Smearing bounds for a quantum plasma of four species

Point charges Z fill space on a rigid background of charge density −3/(4πr_s³), with Coulomb forces, in Hartree units. We bound the ground-state energy per particle, ε, at r_s = 0.06, 0.15, 1.5 and 6.

Species | Fixed share | Z | Mass | Statistics
A | 0.1 | 1 | 1 | Bose
B | 0.2 | 2 | 2 | Bose
C | 0.1 | 3 | 3 | Fermi, two flavours
D | 0.6 | 5 | 4 | Fermi, one flavour

Bounds are rounded outwards (lower ones down, upper ones up) unless marked ≈, and each species' trial energy is rounded up. Gaps come from the printed numbers.

Following Lieb and Narnhofer, smear each charge over a radius R, with a share Q(y) of it within yR. By Newton's theorem that lowers the repulsion, and with the self-energies Z²α/R added the electrostatic energy is positive. Here α = (1 + ∫₀¹Q²/y² dy)/2. The background costs ZβR²/(2r_s³) more, with β = ∫₀¹y² dQ. The best R = r_s∛(Zα/β) bounds the potential energy by −cZ^(5/3)/r_s, where c = (3/2)∛(α²β).

(a) The density ∝ y(1 + 4y)(1 − y⁵) has Q = (45/97)y⁴ + (144/97)y⁵ − (20/97)y⁹ − (72/97)y¹⁰, so Q²/y² = (2025/9409)y⁶ + (12960/9409)y⁷ + (20736/9409)y⁸ − (1800/9409)y¹¹ − (12240/9409)y¹² − (20736/9409)y¹³ + (400/9409)y¹⁶ + (2880/9409)y¹⁷ + (5184/9409)y¹⁸. Then 2α = 1 + 2025/65863 + 1620/9409 + 2304/9409 − 150/9409 − 12240/122317 − 10368/65863 + 400/159953 + 160/9409 + 5184/178771 = 338195150/276558737, and β = 30/97 + 720/679 − 180/1067 − 60/97 = 4350/7469. So ∛(α/β) = 1.016 and c ≤ 0.9025.

(b) The density ∝ (1 + 3y²)(1 − y⁴)/y has Q = (12/17)y² + (18/17)y⁴ − (4/17)y⁶ − (9/17)y⁸, so Q²/y² = (144/289)y² + (432/289)y⁴ + (228/289)y⁶ − (360/289)y⁸ − (308/289)y¹⁰ + (72/289)y¹² + (81/289)y¹⁴. Then 2α = 1 + 48/289 + 432/1445 + 228/2023 − 40/289 − 28/289 + 72/3757 + 27/1445 = 181504/131495, and β = 6/17 + 12/17 − 3/17 − 36/85 = 39/85. So ∛(α/β) = 1.146 and c ≤ 0.9036.

(c) The density ∝ y²(1 + 4y³)(1 − y²) has Q = (14/11)y⁵ − (10/11)y⁷ + (35/11)y⁸ − (28/11)y¹⁰, so Q²/y² = (196/121)y⁸ − (280/121)y¹⁰ + (980/121)y¹¹ + (100/121)y¹² − (1484/121)y¹³ + (1225/121)y¹⁴ + (560/121)y¹⁵ − (1960/121)y¹⁶ + (784/121)y¹⁸. Then 2α = 1 + 196/1089 − 280/1331 + 245/363 + 100/1573 − 106/121 + 245/363 + 35/121 − 1960/2057 + 784/2299 = 59577400/50299821, and β = 10/11 − 70/99 + 28/11 − 70/33 = 62/99. So ∛(α/β) = 0.9815 and c ≤ 0.9051.

The uniform ball has α = β = 3/5 and c = 9/10, the best of these. Here ⟨Z^(5/3)⟩ = 0.1 + 0.2 × 3.174802 + 0.1 × 6.240251 + 0.6 × 14.62009 = 10.13104, which one radius for all would raise to ∛(⟨Z²⟩²⟨Z⟩) = ∛(16.8² × 3.8) = 10.23609. Ideal Fermi seas bound the kinetic energy by (0.1 × 0.03258611 + 0.6 × 0.1280997)/r_s² ≈ 0.08011843/r_s². From above, fermions take the best of a Fermi sea, a polarized one and a polarized determinant of Gaussians on a bcc lattice while bosons take a Bogoliubov state or a bcc crystal of Gaussians. The species are either mixed but independent, or apart in neutral domains, and the table has each one's energy per particle.

r_s | 0.06 | 0.15 | 1.5 | 6
ε ≥, uniform balls of one radius | −131.3 | −57.86 | −6.107 | −1.534
ε ≥, (a) | −130.2 | −57.40 | −6.060 | −1.522
ε ≥, (b) | −130.4 | −57.47 | −6.068 | −1.524
ε ≥, (c) | −130.6 | −57.57 | −6.078 | −1.527
ε ≥, uniform balls with R ∝ ∛Z | −129.8 | −57.23 | −6.044 | −1.518
A mixed | −1.1 (Bogoliubov) | −0.53 (Bogoliubov) | −0.066 (Bogoliubov) | −0.027 (crystal)
B mixed | −7.5 (Bogoliubov) | −3.25 (Bogoliubov) | −0.630 (crystal) | −0.190 (crystal)
C mixed | −11.3 (sea) | −8.76 (crystal) | −1.369 (crystal) | −0.371 (crystal)
D mixed | −101.2 (crystal) | −55.05 (crystal) | −7.258 (crystal) | −1.916 (crystal)
ε ≤, mixed | −63.4 | −34.60 | −4.624 | −1.227
A apart | −3.0 (Bogoliubov) | −1.46 (Bogoliubov) | −0.204 (Bogoliubov) | −0.056 (Bogoliubov)
B apart | −14.5 (Bogoliubov) | −6.49 (Bogoliubov) | −1.082 (crystal) | −0.371 (crystal)
C apart | 1.6 (sea) | −11.52 (polarized) | −2.909 (crystal) | −0.829 (crystal)
D apart | −105.1 (crystal) | −58.46 (crystal) | −7.819 (crystal) | −2.068 (crystal)
ε ≤, apart | −66.1 | −37.67 | −5.219 | −1.403
best gap/(0.9⟨Z^(5/3)⟩/r_s) | 42% | 32% | 14% | 7.6%